Weighted clusters for the spin-1/2 Heisenberg model on the ruby lattice, J = (1, 1)

Spins 1/2 sit on the infinite ruby lattice (3.4.6.4). Its 2D cell has six sites (A1 to A6), and A4(0,1) is A4 shifted by (0,1) cells. Each cell's twelve bonds form two symmetry classes:
class 1, J₁ = 1: A1–A3, A1–A6, A2–A4, A2–A5, A3–A6, A4–A5 (making triangles)
class 2, J₂ = 1: A1–A2, A1–A4(0,1), A2–A3(−1,0), A3–A5(0,1), A4–A6(−1,0), A5–A6 (making hexagons)
H = Σ J Sᵢ·Sⱼ counts each bond once, with ħ = 1. Bound the ground-state energy per site, e.

Bounds are rounded outwards (lower ones down, upper ones up), and a tiny safety margin can shift even round values. Unless stated otherwise, gaps and percentages come from the printed numbers.

Let c₁, c₂ be the means of ⟨S·S⟩ over each class. Then e = c₁ + c₂. Adding angular momenta shows 2c₁ + 2c₂ ≥ −3/2 on a four-arm star (A1, A2, A3, A6, A4(0,1)). Multiplying by 0.5 gives e ≥ −0.7500.

Any state bounds e from above. These repeat a unit along the given cell vectors, perhaps with commuting or disjoint gates on top, so that interval arithmetic can evaluate them on the infinite lattice.
optimized unit | repeated by | e ≤
18 unentangled spins | (1,1) (1,−2) | −0.375 + 10⁻⁶
18 spins with 36 commuting gates exp(−iθSᶻSᶻ), one a bond, in local axes | (1,1) (1,−2) | −0.5149
one 12-site and one 6-site cluster | (1,1) (1,−2) | −0.4870
one 12-site and one 6-site cluster joined by four 4-site gates | (1,1) (1,−2) | −0.5363

For Anderson's cluster bound, spread one cell's total couplings, 6 for c₁ and 6 for c₂, over the matching terms in a cluster, to make an operator W. Averaged over its symmetry copies, ⟨W⟩ = 6e in the ground state, so e ≥ λ/6 for its lowest eigenvalue λ. The weights can be tuned, and other terms added with weights that cancel over equivalent places, since neither changes that average. These are six of 47 clusters tried with tuned weights, each the best trade-off of bound and simplicity in its size range, except V, picked as a weaker contrast:
I, A1 with its four neighbours: A1, A3, A6, A2, A4(0,1)
II, A1 with its four neighbours and three further sites: A1, A2, A4(0,1), A3(−1,0), A6(−1,1), A5(−1,1), A3, A6
III, a class-2 hexagon with five of its twelve neighbours: A1, A2, A3(−1,0), A5(−1,1), A6(−1,1), A4(0,1), A1(−1,1), A3(−1,1), A2(−1,1), A2(0,1), A4(−1,1)
IV, A1 with its four neighbours and seven further sites: A1, A2, A4(0,1), A3(−1,0), A6(−1,1), A5(−1,1), A3, A6, A5, A5(0,1), A4, A2(0,1)
V, a class-1 triangle with its six neighbours and three further sites: A1, A3, A6, A2, A5, A2(1,0), A4(1,0), A4(0,1), A5(0,1), A4, A2(0,1), A5(1,0)
VI, a square with four of its six neighbours and eight further sites: A1, A2, A5, A6, A3(−1,0), A3(0,−1), A4(1,0), A4(0,1), A1(0,−1), A2(1,0), A5(0,1), A6(−1,0), A1(−1,0), A2(0,1), A5(1,0), A6(0,−1)

The table has certified lower bounds on e, with the number of free weights in brackets. The gap is from a row's best bound to the best trial state's energy, relative to that energy's magnitude, 0.5363.
cluster | sites | bonds by class | equal weights | tuned weights | added pair terms | added four-site terms | gap | seconds
I | 5 | 3+2 | −0.7501 | −0.6380 (1) | none free | none free | 19% | <0.1
II | 8 | 3+6 | −0.7172 | −0.6292 (3) | −0.6178 (7) | −0.6167 (24) | 15% | 0.2
III | 11 | 7+8 | −0.6747 | −0.6164 (13) | −0.6043 (43) | not run | 13% | 3
IV | 12 | 9+8 | −0.6582 | −0.6074 (7) | −0.5968 (23) | not run | 11% | 0.9
V | 12 | 12+6 | −0.6600 | −0.6245 (2) | −0.6204 (3) | −0.6155 (11) | 15% | 0.8
VI | 16 | 14+6 | −0.7597 | −0.6691 (4) | −0.6300 (15) | not run | 17% | 26
On IV, tuned weights close 42% of the gap from −0.6582 and added pair terms 8.7%. The 12 sites of IV beat the 16 of VI by 0.0332.

Number the sites of IV from 1 to 12. Each row's terms share its weight evenly.
for | terms | equal weight | mean in a ground state of that W | tuned weight
c₁ | 1–7, 1–8 | 4/3 | −0.145 | 1.775
c₁ | 2–9, 3–10 | 4/3 | −0.086 | 1.513
c₁ | 2–11, 3–12 | 4/3 | −0.083 | 1.515
c₁ | 7–8 | 2/3 | −0.302 | 0.513
c₁ | 9–11, 10–12 | 4/3 | −0.466 | 0.684
c₂ | 1–2, 1–3 | 1.5 | −0.418 | 3.785
c₂ | 2–4, 3–5 | 1.5 | −0.451 | 1.816
c₂ | 4–6, 5–6 | 1.5 | −0.467 | 0.219
c₂ | 7–10, 8–9 | 1.5 | −0.469 | 0.18
Equal weights let c₁ be −0.466 on 9–11 but −0.083 on the equivalent 2–11. Tuning gives these two terms the weights 0.34 and 0.76, and both means become −0.193 in a mixture of the tuned W's lowest states. For total Sᶻ = 0, 1, 2, 3, 4, W's lowest levels are −3.6442, −3.6439, −3.5520, −3.4243, −2.6977, and no other sector goes below the least of them. With these rounded weights, interval Cholesky factorization proves W ≥ −3.6443, so e ≥ −0.6074.

That optimum still tells apart operators that the lattice makes equivalent. Added terms equalize the sets (a), (b) and (c) in turn, each the best of up to four tried, using eight of the 16 further free weights.
set | added terms | mean just before its turn | weight
(a) | S·S on 1–11, 1–12 | 0.112 | −0.32
(a) | S·S on 2–7, 3–8 | 0.117 | 0.65
(a) | S·S on 4–9, 5–10 | 0.129 | 0.49
(a) | S·S on 7–9, 8–10 | 0.040 | −0.47
(a) | S·S on 7–12, 8–11 | 0.032 | −0.35
(b) | S·S on 1–9, 1–10 | 0.111 | −0.68
(b) | S·S on 2–8, 3–7 | 0.130 | 0.13
(b) | S·S on 4–11, 5–12 | 0.154 | 0.55
(c) | S·S on 2–10, 3–9 | −0.104 | 0.12
(c) | S·S on 4–8, 5–7 | −0.124 | −0.1
(c) | S·S on 6–11, 6–12 | −0.154 | −0.02
The nine earlier weights are now 2.2, 1.44, 1.67, 0.21, 0.48, 4.17, 1.85, 0.02, −0.04. With this rounding, W ≥ −3.5960, so e ≥ −0.5994, a gain of 0.008. With unrounded weights, the three steps bring 52%, 44% and 3% of the gain (99% in all, owing to rounding). The table's −0.5968 comes from a separate certificate, with all 23 free weights tuned to seven decimals.

The best lower bound is the table's entry for IV with added pair terms, whose certificate isn't printed. So −0.5968 ≤ e ≤ −0.5363, which is 0.1613 to 0.2218 below the unentangled state's −0.375. Diagonalizing 18 sites with periods (1,1) (1,−2) gives an uncertified −0.5834.
uncertified mean | optimum of cluster IV | best trial state | difference × coefficient in e
c₁ | −0.1889 | −0.1637 | 0.0252
c₂ | −0.4079 | −0.3727 | 0.0352
The last column adds up to 0.0604, which differs from cluster IV's gap of 0.0605 owing to rounding.

Retuning cluster IV, without added terms, at other values of J₂ gives these bounds, beside its uncertified means:
J₂ | e ≥ | c₁ | c₂
0.25 | −0.3221 | −0.24 | −0.32
0.5 | −0.4089 | −0.22 | −0.37
0.75 | −0.5055 | −0.21 | −0.40
1.25 | −0.7123 | −0.18 | −0.42
1.5 | −0.8192 | −0.17 | −0.43
2 | −1.0370 | −0.16 | −0.44
Used as a trial state at another J₂, the original ground state has energy e + (c₂)(J₂ − 1), which can't be below that row's bound. Since e ≤ −0.5363, J₂ = 2 gives c₂ ≥ (−1.0370 + 0.5363)/1 ≥ −0.501 and J₂ = 0.25 gives c₂ ≤ (−0.3221 + 0.5363)/(−0.75) ≤ −0.285.